Quantum bond vibrations in the anion of [3]dendralene, C₆H₈⁻

In a Su–Schrieffer–Heeger model without Coulomb terms, 7 π electrons in all, each of spin ½, move on 6 carbon atoms, bonded along 1–2–3–4, 3–5–6. The one-electron matrix h has −t on each of the 5 bonds, and each t is the coordinate of its own untruncated oscillator, with the potential (t − 1)²/κ and the quantum ω. In units of an unstrained bond's hopping, κ = 0.4 and ω = 0.2. Enclose the ground energy E, counted from the free oscillators' zero-point energy.

Bounds are rounded outwards (lower ones down, upper ones up), and both terms of a bond's energy are rounded so as to lower it. The tables' gaps come from the printed numbers.

At t = 1, det(x + h) = (x − 1)(x + 1)(x⁴ − 4x² + 1). The occupied Hückel levels are −1.932, −1.000, −0.518, 0.518, the last singly, which before rounding give −6.381. A Lewis structure that doubles 1–2, 3–4, at t = 1.4, gives E ≤ −2·2.4 = −4.8.

At any geometry the electrons' energy is at least −tr|X| + μ, with X = h − μ, and tr|X| ≤ tr(A + XA⁻¹X)/2 for every matrix A > 0. That is quadratic in the t's, so H lies above a set of softened harmonic oscillators. For μ = 0 and a diagonal A, each atom adds −A/2. A bond gains −ct², with c the mean of 1/A on its two atoms, and its ground energy is −c/(1 − κc) + (ω/2)(√(1 − κc) − 1).
A = 1.7, as in McClelland's bound, gives E ≥ −6·0.85 − 5(0.7693 + 0.0126) = −9.0095. Better, take A = 1.3 on the three atoms with one bond, 1.9 on the two atoms with two bonds and 2.2 on the one atom with three bonds:
two bonds of type 1–2: c = 160/247, 1 − κc = 183/247, energy −0.8744 − 0.014
one bond of type 1–3: c = 175/286, 1 − κc = 108/143, energy −0.8102 − 0.0131
two bonds of type 2–3: c = 205/418, 1 − κc = 168/209, energy −0.6102 − 0.0104
So E ≥ −(3·1.3 + 2·1.9 + 1·2.2)/2 − 2·0.8884 − 1·0.8233 − 2·0.6206 = −8.7913.

From above, relaxing the bonds to t = 1 + κp, with p the bond order, moves the levels to −2.38, −1.33, −0.70, 0.70, at an elastic cost of 0.864. From the unrounded levels, that determinant gives E ≤ −7.241, and mixing in states with one phonon and one electron–hole pair gives E ≤ −7.263 (10 ms). The tables give upper minus lower bound relative to the upper bound's gain over Hückel, here 0.882. The choice A = |X|, with μ at the Fermi level, makes the inequality exact at one geometry, but here μ lies on the half-filled level, so |X| is singular. The first two rows are worked above, and the last bound is a separate certificate with a full matrix A.
A | E ≥ | gap
a number | −9.0095 | 198%
by number of bonds | −8.7913 | 173%
optimized (5 ms) | −7.500 | 27%

The optimized A leaves frequencies of 0.50, 0.64, 0.68, 0.83, 0.87 times ω. Against the determinant it loses 0.259, 43% of that in the potential's minimum and 57% in zero-point energy, while the phonon admixture gains 0.022. Uncertified:
bonds | relaxed t | mean t in the lower bound
1–2, 5–6 | 1.33 | 1.33
2–3, 3–5 | 1.19 | 1.18
3–4 | 1.25 | 1.25

one change | range of relaxed t | E ≥, optimized A | E ≤ | gap
ω = 0.03 | as above | −7.351 | −7.245 | 12%
ω = 0.3 | as above | −7.569 | −7.273 | 33%
ω = 0.5 | as above | −7.692 | −7.288 | 45%
ω = 1 | as above | −7.953 | −7.317 | 68%
κ = 0.1 | 1.05 to 1.08 | −6.701 | −6.602 | 45%
κ = 0.2 | 1.09 to 1.16 | −6.973 | −6.822 | 34%
κ = 0.3 | 1.14 to 1.25 | −7.238 | −7.043 | 29%
κ = 1.2 | 1.53 to 2.01 | −9.565 | −9.027 | 20%
κ = 1.5 | 1.65 to 2.27 | −10.346 | −9.689 | 20%